Weighted cluster bounds for the periodic Anderson model on the rectangular lattice at n = 2

Spin-½ electrons move on an infinite two-dimensional lattice. Each site i also has a second orbital, labelled i′. The bond vectors, in the lattice basis, are of two types:
  α (chains): (1,0), with t = 1
  β (between chains): (0,1), with t = 0.8
Each site has four bonds.

  H = −Σ_bonds t T_ij + Σ_sites [U₂ d_i′ − v T_ii′],

with T_ij = Σ_σ (c†_iσ c_jσ + h.c.), n_i = n_i↑ + n_i↓ and d_i = n_i↑ n_i↓. Here U₂ = 8 and v = 1.5. There are n = 2 electrons per site, and e is the ground-state energy per site. How well do clusters of 2 to 4 sites, and stars, bound e from below?

Bounds are rounded outwards (lower ones down, upper ones up), and levels are rounded down unless marked “about”. Unless stated otherwise, gaps and percentages come from the printed numbers.

Single bonds. Sharing each site's terms equally among its bonds writes H − μ Σ (n_i + n_i′), with μ = 1, as a sum of two-site operators h.
  α, 1 per cell: h = −T_12 − 0.375(T_11′ + T_22′) + 2(d_1′ + d_2′) − 0.25(n_1 + n_1′ + n_2 + n_2′). With N = 0 to 8 electrons the lowest levels are 0, −1.375, −2.7449, −3.0843, −3.2254, −2.6312, −1.6823, 0.125 and 2.
  β, 1 per cell: h = −0.8 T_12 − 0.375(T_11′ + T_22′) + 2(d_1′ + d_2′) − 0.25(n_1 + n_1′ + n_2 + n_2′). The levels are 0, −0.65 − 0.025√481 ≥ −1.1983, −2.3880, −2.7432, −2.8854, −2.4427, −1.6626, 0.85 − 0.075√89 ≥ 0.1424 and 2.
A cell has ⟨Σ (n_i + n_i′)⟩ = 2, so e ≥ −3.2254 − 2.8854 + 1 × 2 = −4.1108.

Stars. Give each site its own terms, with μ = 1, and half of each of its bonds. Its neighbours then enter through a single orbital 2, with hopping ½√(Σt²).
  Σt² = 2 × 1² + 2 × 0.8², so h = −√0.82 T_12 − 1.5 T_11′ + 8 d_1′ − (n_1 + n_1′), with lowest levels 0, −2.6620, −4.8825, −4.9102, −4.7036, −3.2757 and 4 for N = 0 to 6.
So e ≥ −4.9102 + 1 × 2 = −2.9102.

Upper bounds come from trial states. Uncorrelated sites, filled at random so as to minimize just the on-site terms, have energy about −2.3498. A Hartree–Fock state in a doubled cell (local spins up to 0.28 per orbital, hardly any net spin) gives e ≤ −2.5392. Separate strips holding 3/4 of the bonds, in matrix-product states of bond dimension 120, give e ≤ −2.7051. A gap is the distance from a lower bound to −2.7051, relative to the energy −2.3498 + 2.7051 = 0.3553 gained over the uncorrelated sites.

Anderson's clusters. Averaging a ground state over the lattice's symmetries keeps its energy and gives equivalent terms equal means. So if a cluster operator h has the same total coefficient, for each type of term, as one cell of H − μ Σ (n_i + n_i′), then e − 2μ = ⟨h⟩, which is at least the lowest level λ of h over all sectors of particle number and Sᶻ. Each bound has its own best μ, and a cluster's means refer to a mixture of the lowest states of h with the right density. The table gives the lower bound on e when each total is shared equally, and when the shares are optimized. Sites are named by position, so 10 is the site at (1,0).
row | sites | shape | bonds | largest sector | equal weights | optimized | gap | seconds
(a) | 00 01 10 | path | 1α 1β | 400 | −3.6157 | −3.4043 | 197% | 0.7
(b) | 00 01 10 11 | 4-ring | 2α 2β | 4900 | −3.1871 | −3.1871 | 136% | 1
(c) | 01 10 11 21 | star | 2α 1β | 4900 | −3.4761 | −3.1003 | 111% | 55
At equal size, optimized (c) beats (b) despite having fewer bonds. No row reaches the star bound.

Number the sites as listed, from 1. Row (a) has bonds α 13, β 12. In its certificate, at μ = 0.94, h is the sum over rows of the coefficient times the average of the operators.
operators | equal share | mean at equal shares (uncertified) | optimized coefficient, rounded
T_ii′, total −1.5:
  T_11′ | 1/3 | 0.79 | −1.37
  T_22′ | 1/3 | 1.33 | −0.02
  T_33′ | 1/3 | 1.06 | −0.11
d_i′, total 8:
  d_1′ | 1/3 | 0.01 | 7.17
  d_2′ | 1/3 | 0.02 | 0.15
  d_3′ | 1/3 | 0.02 | 0.68
n_i, total −0.94:
  n_1 | 1/3 | 1.09 | −0.77
  n_2 | 1/3 | 1.32 | −0.02
  n_3 | 1/3 | 1.24 | −0.15
n_i′, total −0.94:
  n_1′ | 1/3 | 0.87 | −0.8
  n_2′ | 1/3 | 0.69 | −0.02
  n_3′ | 1/3 | 0.79 | −0.12
The terms that leave no choice add −T_13 − 0.8 T_12.
With 0, 1, 2, … electrons the lowest levels are about 0.00, −2.53, −4.82, −5.05, −5.22, −5.263, −5.284, −5.277, −5.15, −4.69, −4.09, −2.39, 4.24. The proved minimum gives e ≥ −5.2844 + 0.94 × 2 = −3.4044. A separate certificate, not shown, has less rounded coefficients, and its own minimum over all particle numbers gives −3.4043. Equal weights let ⟨T_22′⟩ exceed ⟨T_11′⟩ by 0.54, and the optimum brings both to about 1.04.

Reweighting (a) gains 0.2114, or 23% of its gap at equal weights. By the unrounded bounds of separate runs, reweighting only T_ii′ gives 44% of that gain, only n_i with n_i′ gives 18% and only d_i′ gives under 1%. Reweighting all but T_ii′ gives 22%, all but n_i with n_i′ gives 54% and all but d_i′ gives 66%.

The gap 0.6992 of (a) splits among the terms of H by the difference of their uncertified means:
term | coefficient per site | mean in the bound | in the best trial state | part of the gap
T_ii′ | −1.5 | 1.0434 | 1.4741 | −0.646
T_ij on α bonds | −1 | 1.1509 | 0.5203 | 0.631
T_ij on β bonds | −0.8 | 1.0335 | 0.1994 | 0.667
d_i′ | 8 | 0.0173 | 0.0232 | 0.047

Result: −2.9102 ≤ e ≤ −2.7051, a gap of 58%. The lower bound comes from the stars, as worked above. The best mean-field energy found, −2.5392, is too high by 0.1659 to 0.3710.